Is there a bond in the 4fσ state of an electron and the charges 1.2 and 1?

An electron in ℝ³ has H = −½Δ − 1.2/r_A − 1/r_B in atomic units, with A and B fixed R apart. In ξ = (r_A+r_B)/R and η = (r_B−r_A)/R, the level that becomes 4f in the united atom, 4fσ, has axial angular momentum m = 0, no node in ξ and 3 nodes in η. With its energy E(R), does W = E + 1.2/R have a well, or dip under its limit at infinite R?

Bounds are rounded outwards (lower ones down, upper ones up), with the well's depth rounded down and distances after "good to" up. The percentage comes from the printed numbers.

1sσ, 2pσ, 3dσ and 4fσ never cross, so at large R they end at −18/25 (n = 1 on A), −1/2 (n = 1 on B), −9/50 (n = 2 on A) and −1/8 (n = 2 on B), 4fσ with parabolic numbers n₁ = 0, n₂ = 1. There W ≈ −1/8 − 18/(5R²) − 36/(5R³) (uncertified), which attracts at long range through the n = 2 state's dipole in the field of charge 1.2.

With E = −2p²/R², 2r_Ar_B(H−E) is the sum of X = −∂(ξ²−1)∂ + p²(ξ²−1) − 2.2Rξ on ξ > 1 and Y = −∂(1−η²)∂ + p²(1−η²) − 0.2Rη on |η| < 1. X's lowest eigenvalue α and Y's fourth β grow with p and cancel at the level, so 4fσ lies above a trial energy exactly when α + β > 0 there. On Laguerre and Legendre series, X and Y are diagonal plus a sum of squares. Dropping the squares beyond a cut gives exact floors under α and β, and zeroing the coefficients beyond it gives ceilings.
An uncertified scan of the curve suggests three distances, and their energies the trial value W = −0.139, where p² = 0.6R + 0.0695R²:
R = 10, p² ≈ 12.950: α ≥ −17.2 and β ≥ 18.7, so α + β ≥ 1.5.
R = 15, p² ≈ 24.638: α ≤ −25.7 and β ≤ 25.6, so α + β ≤ −0.1.
R = 20, p² ≈ 39.800: α ≥ −34.2 and β ≥ 34.4, so α + β ≥ 0.2.
So W is under −0.139 at 15 but above it at 10 and 20, and has a minimum between. Shorter cuts at N Laguerre and L Legendre terms show how many that takes:
N | L | W(10) ≥ | W(15) ≤ | W(20) ≥ | well? | time
2 | 5 | −0.1679 | −0.1254 | −0.2167 | undecided | 5 ms
2 | 7 | −0.1110 | −0.1399 | −0.1508 | undecided | 4 ms
2 | 9 | −0.1092 | −0.1407 | −0.1375 | yes | 8 ms
3 | 11 | −0.1081 | −0.1407 | −0.1367 | yes | 7 ms

Closer triples narrow it. W(16) is at least 0.00011 under W(15) and 0.00065 under W(17). W(15.6) is at least 2.0×10⁻⁵ under W(15.4) and 1.7×10⁻⁵ under W(15.8). W(15.6) is at least 2.4×10⁻⁷ under W(15.58) and 1.2×10⁻⁷ under W(15.62). So a minimum lies within 0.02 of 15.6, where W ≤ −0.1409.

Here are more enclosures along 4fσ. The kinetic energy T, and W's slope, which the virial theorem gives as −(W+T)/R from unrounded values, are uncertified.
R | E | W + 1/8 | T | slope
9.4 | [−0.2250, −0.2249] | [0.0276, 0.0278] | 0.285 | −0.020
12 | [−0.2306, −0.2305] | [−0.0056, −0.0055] | 0.217 | −0.0072
16 | [−0.2159, −0.2158] | [−0.0159, −0.0158] | 0.135 | 0.00034
20 | [−0.1967, −0.1966] | [−0.0117, −0.0116] | 0.112 | 0.0012
25 | [−0.1800, −0.1799] | [−0.0070, −0.0069] | 0.116 | 0.00066
39 | [−0.1584, −0.1583] | [−0.0027, −0.0025] | 0.122 | 0.00014
60 | [−0.1461, −0.1460] | [−0.0011, −0.0010] | 0.124 | 3.6×10⁻⁵

To cover the gaps between these points, note that the product RE falls as R grows, with slope −T. So a floor under E at R keeps W ≥ −0.155 inwards as far as (RE + 1.2)/(−0.155):
E(60) ≥ −0.147 gives RW ≥ −7.62, good to 50.
E(50) ≥ −0.151 gives RW ≥ −6.35, good to 41.
E(41) ≥ −0.157 gives RW ≥ −5.237, good to 33.8.
E(33.8) ≥ −0.165 gives RW ≥ −4.377, good to 28.3.
E(28.3) ≥ −0.173 gives RW ≥ −3.6959, good to 23.9.
E(23.9) ≥ −0.183 gives RW ≥ −3.1737, good to 20.5.
E(20.5) ≥ −0.195 gives RW ≥ −2.7975, good to 18.1.
E(18.1) ≥ −0.206 gives RW ≥ −2.5286, good to 16.4.
E(16.4) ≥ −0.214 gives RW ≥ −2.3096, good to 15.
E(15) ≥ −0.221 gives RW ≥ −2.115, good to 13.7.
E(13.7) ≥ −0.227 gives RW ≥ −1.9099, good to 12.4.
E(12.4) ≥ −0.23 gives RW ≥ −1.652, good to 10.7.
E(10.7) ≥ −0.231 gives RW ≥ −1.2717, good to 8.3.
E(8.3) ≥ −0.216 gives RW ≥ −0.5928, good to 3.9.
E(3.9) ≥ −0.162 gives RW ≥ 0.5682, good to 0.
That is 15 steps. W ≥ −0.144 takes 31 steps (0.1 s). W ≥ −0.1414 takes 74 steps (0.4 s).

So the least W for R ≤ 60 is in [−0.1414, −0.1409], a gap of 3.1% of the depth 0.0159 that comes next. 4fσ is bound by at least 0.0159 hartree (0.43 eV) against −1/8. Multiplying both charges by t, at R/t, multiplies E by t² and the repulsion by t³, so it stays bound for t < 1 + 0.0159×15.6/1.2, which is at least 1.20.